Classical Heisenberg spins on the breathing square lattice, with J₁, J₂, J₃, J₄ and J₅

The infinite breathing square lattice has sites (0,0), (3,0), (0,3), (3,3), repeated with periods (7,0) and (0,7), with metric R² = x² + y². Each site has a classical unit vector S in three dimensions, and H = Σ J Sᵢ·Sⱼ, counting each pair once, with couplings labelled by symmetry class.

class | R² | example | pairs per site
1 | 9 | (0,0) to (3,0) | 1
2 | 16 | (−4,0) to (0,0) | 1
3 | 18 | (0,0) to (3,3) | 1/2
4 | 25 | (−4,0) to (0,3) | 1
5 | 32 | (−4,−4) to (0,0) | 1/2

Bound the ground-state energy per site, E₀, for (J₁, J₂, J₃, J₄, J₅) = (−20, −13, −14, 7, −12), (20, 13, 9, 3, −11), (5, −1, 3, −4, 1) and (10, 3, 4, 2, 7).

Upper bounds given as decimals are rounded up. Gaps come from the printed bounds.

The Luttinger–Tisza method relaxes |S| = 1 on every site to ⟨|S|²⟩ = 1 on average. The energy is then a quadratic form in Fourier modes, so E₀ ≥ min λ(k), where λ is the lowest eigenvalue of Λ = ½ Σ J e^(ik·r), summed over the separations r from one sublattice to another. Here k·r = ux + vy, and the sublattices are those of (0,0), (0,3), (3,0) and (3,3). The nonzero upper entries are
Λ₁₂ = Λ₃₄ = (1/2)J₁ e^(3iv) + (1/2)J₂ e^(−4iv)
Λ₁₃ = Λ₂₄ = (1/2)J₁ e^(3iu) + (1/2)J₂ e^(−4iu)
Λ₁₄ = (1/2)J₃ e^(i(3u+3v)) + (1/2)J₄(e^(i(3u−4v)) + e^(i(−4u+3v))) + (1/2)J₅ e^(i(−4u−4v))
Λ₂₃ = (1/2)J₃ e^(i(3u−3v)) + (1/2)J₄(e^(i(3u+4v)) + e^(i(−4u−3v))) + (1/2)J₅ e^(i(−4u+4v))

Symmetric points of the zone, with some exact eigenvalues, are:
k₁ = (0°, 0°): (−J₃ − 2J₄ − J₅)/2 (×2), (J₃ + 2J₄ + J₅ − 2J₁ − 2J₂)/2, (2J₁ + 2J₂ + J₃ + 2J₄ + J₅)/2
k₂ = (25.7°, 0°): (J₃ − 2J₁ − J₅)/2, (J₅ − 2J₂ − J₃)/2, (2J₁ + J₃ − J₅)/2, (2J₂ − J₃ + J₅)/2
k₃ = (25.7°, 25.7°): (2J₁ − 2J₂ + J₃ − 2J₄ + J₅)/2, (2J₄ − J₃ − J₅)/2 (×2), (2J₂ + J₃ + J₅ − 2J₁ − 2J₄)/2

For (−20, −13, −14, 7, −12), in terms of each class's mean C = ⟨Sᵢ·Sⱼ⟩, the energy per site is E = −20C₁ − 13C₂ − 7C₃ + 7C₄ − 6C₅ ≥ −53. A squared sum of the spins a, b, c, … of a cluster is never negative, and averaging it over the cluster's symmetry images constrains these means. Brackets give the classes of its pairs.
On the right triangle a (−4,0), b (0,0), c (0,3) [bc in class 1; ab in 2; ac in 4], ⟨|2b − a − c|²⟩ = 6 − 4C₁ − 4C₂ + 2C₄, so L₁ = 3 − 2C₁ − 2C₂ + C₄ ≥ 0.
On the sites of L₁, ⟨|3b − a − 2c|²⟩ = 14 − 12C₁ − 6C₂ + 4C₄, so L₂ = 7 − 6C₁ − 3C₂ + 2C₄ ≥ 0. So E + 39 = 5L₁ + L₂ + 4(1 − C₁) + 7(1 − C₃) + 6(1 − C₅) ≥ 0.
In floating point, λ = −39, −21, −27 at the symmetric points. The least found is −39, at k₁.
Collinear spins at azimuth k·r + φ on the site at r (one φ for each sublattice), with k = (0°, 0°), φ = (0°, 0°, 0°, 0°), all at polar angle 90° (as whenever none is given), have C = (1, 1, 1, 1, 1) and E = −39. So E₀ = −39. Relative to the size of the upper bound, the gaps were 36% (bonds) and 0 (squares).

For (20, 13, 9, 3, −11), E = 20C₁ + 13C₂ + (9/2)C₃ + 3C₄ − (11/2)C₅ ≥ −46.
On the sites of L₁, ⟨|a + 2b + c|²⟩ = 6 + 4C₁ + 4C₂ + 2C₄, so L₃ = 3 + 2C₁ + 2C₂ + C₄ ≥ 0.
On the square a (0,0), b (3,0), c (0,3), d (3,3) [ab, ac, bd, cd in 1; ad, bc in 3], ⟨|a + b + c + d|²⟩ = 4 + 8C₁ + 4C₃, so L₄ = 1 + 2C₁ + C₃ ≥ 0. So E + 31 = 3L₃ + (9/2)L₄ + 5(1 + C₁) + 7(1 + C₂) + (11/2)(1 − C₅) ≥ 0.
Here λ = −31, −23, −11 at the symmetric points. The least found is −31, at k₁.
Collinear spins with k = (0°, 0°), φ = (0°, 180°, 180°, 0°) have C = (−1, −1, 1, 1, 1) and E = −31. So E₀ = −31. The gaps were 48% (bonds) and 0 (squares). The lower bound used only ⟨|S|²⟩ = 1, so it holds for every mode. The uniform mode has eigenvalue 35, so at magnetization M, E ≥ −31 + 66M², and a field h ≥ 132, which adds −hM, saturates the spins.

For (5, −1, 3, −4, 1), E = 5C₁ − C₂ + (3/2)C₃ − 4C₄ + (1/2)C₅ ≥ −12.
On the square a (−4,−4), b (0,−4), c (−4,0), d (0,0) [ab, ac, bd, cd in 2; ad, bc in 5], ⟨|a + b + c + d|²⟩ = 4 + 8C₂ + 4C₅, so L₅ = 1 + 2C₂ + C₅ ≥ 0.
On the rectangle a (−4,0), b (0,0), c (−4,3), d (0,3) [ac, bd in 1; ab, cd in 2; ad, bc in 4], ⟨|b + d − a − c|²⟩ = 4 + 4C₁ − 4C₂ − 4C₄, so L₆ = 1 + C₁ − C₂ − C₄ ≥ 0. So E + 6 = (3/2)L₄ + (1/2)L₅ + 2L₆ + 2(1 − C₄) ≥ 0.
Here λ = −6, −4, −6 at the symmetric points. The least found is −6, at k₁ and k₃.
Collinear spins with k = (0°, 0°), φ = (0°, 180°, 180°, 0°) have C = (−1, −1, 1, 1, 1) and E = −6. So E₀ = −6. The gaps were 100% (bonds) and 0 (squares).

For (10, 3, 4, 2, 7), E = 10C₁ + 3C₂ + 2C₃ + 2C₄ + (7/2)C₅ ≥ −41/2.
On the sites of L₆, ⟨|a + b + c + d|²⟩ = 4 + 4C₁ + 4C₂ + 4C₄, so L₇ = 1 + C₁ + C₂ + C₄ ≥ 0. So E + 23/2 = 2L₄ + (1/2)L₅ + 2L₇ + 4(1 + C₁) + 3(1 + C₅) ≥ 0.
Here λ = −15/2, −23/2, −7/2 at the symmetric points. The least found is −23/2, at k₂.
Nearly collinear spins with k = (25.7°, 0°), φ = (0°, 180°, 102.9°, −77.1°) have C = (−1, −0.0000008, 1, 0.0000008, −0.999998) and E ≤ −11.4999. So −23/2 ≤ E₀ ≤ −11.4999. The gaps were 78% (bonds) and 0.00087% (squares, at the level of rounding).